Casimir inequalities for the spin-(3/2, ½, 1, ½) Heisenberg chain of corner-sharing triangular bipyramids

Each cell n ∈ ℤ has spins aₙ, bₙ, cₙ and dₙ of lengths 3/2, ½, 1 and ½ (ħ = 1), and

H = Σₙ [−4 (aₙ·bₙ + aₙ·cₙ + aₙ·dₙ + bₙ·aₙ₊₁ + cₙ·aₙ₊₁ + dₙ·aₙ₊₁) + 3 (bₙ·cₙ + bₙ·dₙ + cₙ·dₙ)].

Bound the ground-state energy per cell, e, in exact rationals by adding angular momenta.

Averaged over n, let x = ⟨aₙ·bₙ + aₙ·dₙ + bₙ·aₙ₊₁ + dₙ·aₙ₊₁⟩/4, y = ⟨aₙ·cₙ + cₙ·aₙ₊₁⟩/2, z = ⟨bₙ·cₙ + cₙ·dₙ⟩/2 and u = ⟨bₙ·dₙ⟩, so that e = −16x − 8y + 6z + 3u. A block here is two groups of spins, with one coupling inside each and one between them. The pairs in a group of total length A add up to [A(A + 1) − Σs(s + 1)]/2, and groups of lengths A ≥ B have a scalar product in [−B(A + 1), AB]. A block's lowest level, averaged over its images under the lattice's symmetries, is a linear inequality on the means, and a linear program combines these.

Single bonds give x ≤ 3/4, y ≤ 3/2, z ≥ −1 and u ≥ −3/4, so e ≥ −12 − 12 − 6 − 9/4 = −129/4 = −32.25.

Blocks of three spins:
- With b₁ + c₁ of length ½ or 3/2, −a₁·(b₁ + c₁) + b₁·c₁ is at least −3/4 − 1 = −7/4 or −9/4 + 1/2 = −7/4, so −x − y + z ≥ −7/4 (the last optimum had −13/4).
- With b₁ + d₁ of length 0 or 1, −2 a₁·(b₁ + d₁) + 3 b₁·d₁ is at least 0 − 9/4 = −9/4 or −3 + 3/4 = −9/4, so −4x + 3u ≥ −9/4 (was −21/4).
Then e = −6x + 6(−x − y + z) + (−4x + 3u) − 2y ≥ −9/2 − 21/2 − 9/4 − 3 = −81/4 = −20.25. An optimal point is x = 3/4, y = 3/2, z = 1/2, u = 1/4.

From above, take products of blocks in which two groups at full length are coupled to their least total spin. The projection theorem gives the moments, and a bond between blocks has their product. Periods of 1 and 2 cells were searched.
- Single spins, repeated every cell: point a₁, b₁, c₁, d₁ up. Then x = 3/4, y = 3/2, z = 1/2 and u = 1/4, so e ≤ −81/4 = −20.25.

The bounds meet: e = −81/4 exactly, and the last trial state is a ground state. Every ground state has x = 3/4, y = 3/2, −x − y + z = −7/4 and −4x + 3u = −9/4.

With coupling J on the z and u bonds, e = −16x − 8y + 2Jz + Ju. Other blocks then matter too:
- With b₁ + c₁ + d₁ of length 0, 1 or 2, −4 a₁·(b₁ + c₁ + d₁) + 3 (b₁·c₁ + b₁·d₁ + c₁·d₁) is at least 0 − 21/4 = −21/4, −6 − 9/4 = −33/4 or −12 + 15/4 = −33/4, so −8x − 4y + 6z + 3u ≥ −33/4.
- With b₁ + c₁ + d₁ of length 0, 1 or 2, −2 a₁·(b₁ + c₁ + d₁) + 3 (b₁·c₁ + b₁·d₁ + c₁·d₁) is at least 0 − 21/4 = −21/4, −3 − 9/4 = −21/4 or −6 + 15/4 = −9/4, so −4x − 2y + 6z + 3u ≥ −21/4.
- With b₁ + d₁ of length 0 or 1, c₁·(b₁ + d₁) + 2 b₁·d₁ is at least 0 − 3/2 = −3/2 or −2 + 1/2 = −3/2, so z + u ≥ −3/4.

J | optimal x, y, z, u | e ≥
0 to 6 | 3/4, 3/2, 1/2, 1/4 | −24 + (5/4)J
6 to 12 | 0, 3/2, 0, −3/4 | −12 − (3/4)J
12 to 16 | −3/4, 3/2, −1, 1/4 | −(7/4)J

The trial state that gave −81/4 now has energy −24 + (5/4)J, so it is a ground state for 0 ≤ J ≤ 6.